Choosing moments to bound the energy of decapentaene in the extended Hubbard model

The molecule is C₁₀H₁₂, with the SMILES C=CC=CC=CC=CC=C. Its 10 carbons, numbered in that order, have one π orbital each, and the nine bonds are 1–2–…–10. The Hamiltonian is H = −t Σ hᵢⱼ + U Σ nᵢ↑nᵢ↓ + V Σ (nᵢ − 1)(nⱼ − 1), where hᵢⱼ = Σσ (c†ᵢσ cⱼσ + h.c.) hops along a bond. Here t = 1, U = 8 and V = 1.5 on the bonds, so energies are in units of t.

E₀ is the lowest energy of this finite lattice model with 10 π electrons. Which of 10 families of constraints raise a lower bound on it most cheaply?

Bounds are rounded outwards (lower ones down, upper ones up). Unless stated otherwise, gaps and percentages come from the printed numbers.

The Hückel levels are ±1.9190, ±1.6825, ±1.3097, ±0.8308 and ±0.2846, so 10 free electrons close a shell below a gap of 0.5692, at a total of −12.05. With the interaction, the best determinant found, which breaks spin symmetry with |n↑ − n↓| up to 0.95, gives E₀ ≤ −2.698, and a Lanczos vector of spin 0 over 63,504 determinants gives E₀ ≤ −3.654. Their difference, 0.956, serves as the correlation energy.

A ground state makes the matrix ⟨A†B⟩ positive semidefinite for A, B in any list of operators, and has ⟨A†(Σnᵢ − 10)⟩ = 0, so the least ⟨H⟩ under these conditions is a lower bound. The first list has 1, cᵢσ, nᵢ, nᵢ↑nᵢ↓, cᵢ↑cᵢ↓, the spins Sᵢ and their adjoints. Averaging over spin rotations, particle–hole conjugation and the symmetry (1↔10, 2↔9, 3↔8, 4↔7, 5↔6) leaves 120 unknown moments, and the bound is −12.054, which up to rounding is no better than dropping the interaction. No state has the optimal moments found. They make atom 2 empty, single and double with probabilities p₀ = 0.000, p₁ = 1.000 and p₂ = 0.000, for which Cauchy–Schwarz limits √(⟨h₁₂⟩² + ⟨h₂₃⟩²) to √(8p₁)(√p₀ + √p₂) = 0.00, yet they have √(1.715² + 1.000²) = 1.99.

At atom 2 the equations of motion are
  [c₂↑, H] = −c₁↑ − c₃↑ + 8n₂↓c₂↑ + φc₂↑,
  [n₂↓c₂↑, H] = 8n₂↓c₂↑ + φn₂↓c₂↑ − (n₂↓c₁↑ − S⁻₂c₁↓ + c†₁↓c₂↑c₂↓) − (n₂↓c₃↑ − S⁻₂c₃↓ + c†₃↓c₂↑c₂↓),
where φ = 1.5(n₁ − 1) + 1.5(n₃ − 1) is the potential of the other atoms.
They suggest some of these 10 candidates, each taken together with adjoints, spin-rotated images and i ↔ j:
- Hubbard operators: nᵢ↓cᵢ↑ on the 10 atoms
- bond hops: c†ᵢσ cⱼσ′ on the 9 bonds
- spin-dressed electrons: Sᶻᵢcⱼ↑ + S⁻ᵢcⱼ↓ on the 9 bonds
- charge-dressed electrons: nᵢcⱼ↑ on the 9 bonds
- spin-3/2 operators: S⁺ᵢcⱼ↓ on the 9 bonds
- distant spin dressings: Sᶻᵢcₖ↑ + S⁻ᵢcₖ↓ on the 8 pairs i, k two bonds apart
- distant charge dressings: nᵢcₖ↑ on the 8 pairs i, k two bonds apart
- two-site density matrices: ρ ⪰ 0 on the 9 bonds
- three-site density matrices: ρ ⪰ 0 on the 8 connected triples
- stationarity conditions: ⟨[H, A†B]⟩ = 0, true of any eigenstate, for A and B of the form cᵢ↑ or nᵢ↓cᵢ↑

Each round tries every candidate left. The table gives the share of the remaining gap that it closes, and in brackets the moments that it adds. Of those that close at least 2% and a third of the round's largest share, the best per added moment is kept. A row ends when its family is kept. We stop after six rounds. Figures for sets whose bounds aren't printed use unrounded values.

candidate | round 1 | round 2 | round 3 | round 4 | round 5 | round 6
Hubbard operators | 80% (35) | 67% (30)
bond hops | 91% (112) | 86% (112) | 56% (112) | 26% (92) | 21% (92) | 5% (92)
spin-dressed electrons | 0% (77) | 37% (72) | 48% (108) | 44% (88) | 37% (88)
charge-dressed electrons | 74% (77) | 55% (72) | 52% (108) | 11% (88) | 30% (78) | 18% (134)
spin-3/2 operators | 0% (49) | 15% (44) | 0% (44) | 13% (32) | 6% (32) | 1% (32)
distant spin dressings | 0% (65) | 21% (65) | 15% (97) | 19% (89) | 20% (89) | 9% (145)
distant charge dressings | 0% (65) | 4% (65) | 30% (97) | 5% (89) | 2% (89) | 6% (138)
two-site density matrices | 42% (5)
three-site density matrices | 94% (149) | 89% (144) | 74% (136)
stationarity conditions | 0% (45) | 0% (45) | 0% (45) | 23% (36)

round | added | moments | largest block | seconds for the kept set | E₀ ≥ | gap/correlation energy
1 | two-site density matrices | 125 | 6 | 0.2 | −8.501 | 507%
2 | Hubbard operators | 155 | 10 | 0.2 | −5.236 | 165%
3 | three-site density matrices | 291 | 10 | 0.5 | −4.073 | 44%
4 | stationarity conditions | 327 | 10 | 0.4 | −3.977 | 34%
5 | spin-dressed electrons | 415 | 19 | 0.5 | −3.857 | 21%
6 | charge-dressed electrons | 549 | 28 | 0.8 | −3.821 | 17%

The spin-dressed electrons work together with the two-site density matrices: they raise the bound by under 0.001 in round 1, but by 1.794 in round 2. Once the Hubbard operators are in, the gain from bond hops falls from 4.147 to 0.882. Leaving one family out of the final set multiplies its gap by 1.00 (two-site density matrices), 1.52 (Hubbard operators), 2.7 (three-site density matrices), 1.21 (stationarity conditions), 1.37 (spin-dressed electrons) and 1.22 (charge-dressed electrons).

Here are some uncertified moments of the optima found, beside the symmetry-averaged trial state's. Some spin correlations are left out.

moment | round 1 | round 2 | round 6 | trial state
⟨n₁↑n₁↓⟩ | 0.059 | 0.038 | 0.032 | 0.034
⟨n₂↑n₂↓⟩ | 0.059 | 0.070 | 0.052 | 0.051
⟨n₃↑n₃↓⟩ | 0.059 | 0.070 | 0.052 | 0.049
⟨n₄↑n₄↓⟩ | 0.059 | 0.070 | 0.052 | 0.050
⟨n₅↑n₅↓⟩ | 0.059 | 0.070 | 0.053 | 0.050
⟨h₁₂⟩ | 1.294 | 1.014 | 0.873 | 0.949
⟨h₂₃⟩ | 1.294 | 0.910 | 0.653 | 0.544
⟨h₃₄⟩ | 1.294 | 0.980 | 0.844 | 0.863
⟨h₄₅⟩ | 1.294 | 0.909 | 0.674 | 0.582
⟨h₅₆⟩ | 1.294 | 0.979 | 0.852 | 0.848
⟨S₁·S₂⟩ | – | – | −0.528 | −0.596
⟨S₂·S₃⟩ | – | – | −0.336 | −0.237
⟨S₃·S₄⟩ | – | – | −0.502 | −0.512
⟨S₄·S₅⟩ | – | – | −0.347 | −0.268
⟨S₅·S₆⟩ | – | – | −0.499 | −0.498

With the multipliers checked in interval arithmetic, the families kept give −3.821 ≤ E₀ ≤ −3.654. For other values of V, here is the bracket with the first list and Hubbard operators, and the share of it that one more family closes.

V | 0 | 1 | 2 | 4 | 8
E₀ ≤ | −3.074 | −3.439 | −3.895 | −5.343 | −33.366
E₀ ≥ | −3.924 | −4.770 | −5.991 | −10.765 | −36.567
bond hops | 6% | 44% | 68% | 87% | 90%
spin-dressed electrons | 56% | 38% | 23% | 2% | 4%
charge-dressed electrons | 20% | 46% | 61% | 72% | 85%
spin-3/2 operators | 0% | 0% | 0% | 0% | 0%
distant spin dressings | 21% | 17% | 12% | 2% | 2%
distant charge dressings | 1% | 24% | 42% | 63% | 82%
two-site density matrices | 0% | 4% | 7% | 10% | 8%
three-site density matrices | 60% | 71% | 78% | 81% | 97%
stationarity conditions | 0% | 0% | 0% | 0% | 0%